Zero-point energy of SeF₂ with the exact kinetic energy

In SeF₂, let ρ₁ and ρ₂ be the vectors from the central Se to the two F atoms, in units of 1.747 Å, and θ the angle between them. Put uᵢ = 1/|ρᵢ|, zᵢ = 1 − uᵢ and d = cos θ + 0.12. With the commonest isotopes and the centre of mass removed, in cm⁻¹,

H = −0.2907(∇₁² + ∇₂²) − (0.2629∇₁ + 0.2629∇₂)² + V₁ + V₂ + 0.2907(u₁² + u₂²)(41800d² + 19500d³) + W,
Vᵢ = 318000zᵢ² − 400000zᵢ³ + 10000000zᵢ⁶,
W = 41000z₁z₂ + 2000(z₁u₁d + z₂u₂d).

The potential was fitted to B3LYP/def2-TZVPP gradients near equilibrium, except for the sixth powers, which were added to keep each Vᵢ above most of its quadratic term. The rounded numbers define H. Bound the lowest of its levels E₀ ≤ E₁ ≤ … with zero angular momentum and no exchange symmetry imposed. All claims are about this model, not about experiment.

Bounds, including any figure marked "at least", are rounded outwards (lower ones down, upper ones up), and the coefficients of inequalities in the safe direction. Gaps and percentages come from the printed bounds.

Three steps lead to a solvable operator below H. The term with the sum of gradients is the central Se atom's kinetic energy, which is nonnegative and is dropped. By Sturm's theorem Vᵢ ≥ 253000zᵢ². And completing squares, 41000z₁z₂ ≥ −20500(z₁² + z₂²) and 2000zᵢuᵢd ≥ −2150zᵢ² − 1600·0.2907uᵢ²d².

At zero angular momentum ψ depends only on the lengths ρᵢ and on c = cos θ, and on ρ₁ρ₂ψ each −∇ᵢ² acts as −∂²/∂ρᵢ² + uᵢ²L², with L² = −∂_c(1 − c²)∂_c. What is left therefore separates, since both bonds see the same angular operator L² + 40200d² + 19500d³. Its lowest levels λ are at least 198.11, 594.11 and 987.99, as found in Legendre polynomials with the potential among high degrees replaced by its minimum.

Each bond is then a Kratzer problem k(−∂²/∂ρ² + λu²) + Dz², with levels D(1 − g/n²) for g = D/k and n = v + ½ + √(g + λ + ¼), v = 0, 1, …. For Se–F, k = 0.2907 and D = 253000 − 20500 − 2150 = 230350, so g ≈ 792398 and the lowest has n − √g ≈ 0.611410 and an energy of at least 316.1. Adding the two bonds' energies at the same λ, for quanta (v₁, v₂, angular), gives E₀ ≥ 632.2 from (0, 0, 0), E₁ ≥ 861.82 from (0, 0, 1), E₂ ≥ 1089.98 from (0, 0, 2) and E₃ ≥ 1147.81 from (0, 1, 0) (200 ms).

That bound on E₀ is 172.5 under the best upper bound below, or 21% of E₀. In the best trial state below (uncertified), the central atom's kinetic energy accounts for 75.3 of it, the lowered stretching curves for 67.6 and the cross terms for 26.2; the other 3.4 is gained by relaxing the state.

Now take ρ₁^941.1 exp(−940ρ₁) ρ₂^941.1 exp(−940ρ₂) (1 − cos θ)^101(1 + cos θ)^79 times a polynomial in ρ₁, ρ₂ and cos θ. All integrals are rational multiples of its norm (4.8 s). The Ritz energy ε is an upper bound, and with E₁ ≥ 861.82 and the variance σ², Temple's lower bound is ε − σ²/(861.82 − ε), provided that the denominator is positive.

degree | functions | ε | σ² | Temple's bound | gap/E₀
0 | 1 | 807.1 | 2564 | 760.2 | 5.8%
2 | 10 | 804.9 | 373.0 | 798.3 | 0.82%
4 | 35 | 804.66 | 6.514 | 804.54 | 0.015%
6 | 84 | 804.6516 | 0.08395 | 804.6500 | 0.00020%
8 | 165 | 804.651530 | 0.001918 | 804.651496 | 4.2×10⁻⁶%
10 | 286 | 804.651530 | 7.071×10⁻⁵ | 804.651527 | 3.7×10⁻⁷%

So 804.651527 ≤ E₀ ≤ 804.651530 for SeF₂. The harmonic frequencies of this H are 692.99, 661.85 and 259.52, and half their sum, 807.18, is too high by at least 2.5. The best state has ⟨zᵢ⟩ = 0.00214 and ⟨d⟩ = −0.0020, uncertified.

Gaps and ratios use the printed bounds unless stated. Intermediate decimals and uncertified values are each rounded from full precision, but the half sum and the gain from relaxing use the printed ones. The final lower bound is the row of degree 10.